A biaxial molecular magnet of spin 33/2 in a field along its medium axis: bounds from sums of squares

A giant spin has the anisotropy D S_z² + E′(S_x² − S_y²), with D = −1 and E′ = −0.2, so that z is its easy axis and y its hard one. The Zeeman field is (40, 0, 0). On the 34 states of S = 33/2, with [S_x, S_y] = iS_z,
H = −0.2 S_x² + 0.2 S_y² − S_z² − 40 S_x.
Bound the lowest eigenvalue E.

Bounds are rounded outwards (lower ones down, upper ones up). Gaps come from the printed numbers, unless stated otherwise.

A coherent state along the unit vector n has ⟨S_x²⟩ = 264 n_x² + 8.25, so ⟨H⟩ = −52.8 n_x² + 52.8 n_y² − 264 n_z² − 660 n_x − 8.25. At n = (1, 0, 0), E ≤ −721.05. At the unrounded minimum the curvatures of ⟨H⟩/S are 14.40 and 52.80, so harmonic fluctuations would lower its −721.050 by (√52.80 − √14.40)²/4, to −724.063 (uncertified). With m the projection on the unrounded best n, the states m = 31/2 and 29/2 lie 33.6 and 67.6 above m = 33/2, and |⟨33/2|H|29/2⟩| ≈ 13.8. Mixing m ≥ 29/2 gives E ≤ −723.753, m ≥ 25/2 gives E ≤ −724.047 and m ≥ 17/2 gives E ≤ −724.075.

Berezin–Lieb. H is an integral over coherent-state projectors, which resolve the identity, of a function found by S_x → 17.5 n_x and S_x² → 17.5·18 n_x² − 8.75. So E is at least that function's minimum on the sphere. The function is −63 n_x² + 63 n_y² − 315 n_z² − 700 n_x + 8.75. Adding 412.65 (n² − 1) and completing squares, E ≥ 8.75 − 412.65 − 350²/349.65 ≥ −754.26.

Real squares. Adding 1.38 times the Casimir S_x² + S_y² + S_z² = 288.75 gives H + 398.475 = 1.18 S_x² + 1.58 S_y² + 0.38 S_z² − 40 S_x. Completing each square, E ≥ −398.475 − 20²/1.18 ≥ −737.46. Equality would need the sharp values S_x ≈ 16.9, S_y = 0 and S_z = 0, against ΔS_y ΔS_z ≥ |⟨S_x⟩|/2 ≈ 8.45.

Complex squares are positive too, and bring in the commutators:
A = 1.2 S_x − 19.6, A†A = 1.44 S_x² − 47.04 S_x + 384.16,
B = 0.4 S_z − 0.8 iS_y, B†B = 0.64 S_y² + 0.16 S_z² − 0.32 S_x.
With 1.4 times the Casimir,
H + 404.25 = 1.2 S_x² + 1.6 S_y² + 0.4 S_z² − 40 S_x = A†A/1.2 + B†B/0.4 − 19.6²/1.2.
So E ≥ −404.25 − 19.6²/1.2 ≥ −724.39.

Diagonalization gives E ≤ −724.07565, which is about 3.03 below the best coherent state's −721.050. Gaps are shares of that 3.03. The ground state's unrounded moments give ⟨A†A/1.2⟩ ≈ 0.27 and ⟨B†B/0.4⟩ ≈ 0.035. The best sums of squares of polynomials of degree d in the spin give these bounds, beside the (uncertified) moments of their dual solutions. Each row has its own certificate, which isn't printed, so d = 1 can beat the rounded squares above.
d | operators | E ≥ | gap | ⟨S_x²⟩ | ⟨S_y²⟩ | ⟨S_z²⟩ | ⟨S_x⟩ | time
1 | 4 | −724.38088 | 10% | 268.24 | 4.08 | 16.43 | 16.38 | 20 ms
2 | 9 | −724.07566 | 0.00033% | 269.06 | 4.40 | 15.29 | 16.40 | 50 ms
exact | – | −724.07566 | – | 269.06 | 4.40 | 15.29 | 16.40 | –

For other spins, with the linear terms multiplied by S/16.5, the energy, that scale and each method's gap are below. The row S = 33/2 uses the figures above, and the others unrounded ones.
S | E ≤ | scale | Berezin–Lieb | real squares | d = 1 | d = 2
4 | −44.19 | 0.604 | 1207% | 526% | 43% | ≤0.01%
8 | −172.51 | 1.37 | 1069% | 471% | 21% | ≤0.01%
33/2 | −724.07 | 3.03 | 996% | 442% | 10% | 0.00033%
33 | −2877.26 | 6.27 | 963% | 429% | 5.0% | ≤0.01%
66 | −11470.36 | 12.8 | 946% | 421% | 2.5% | ≤0.01%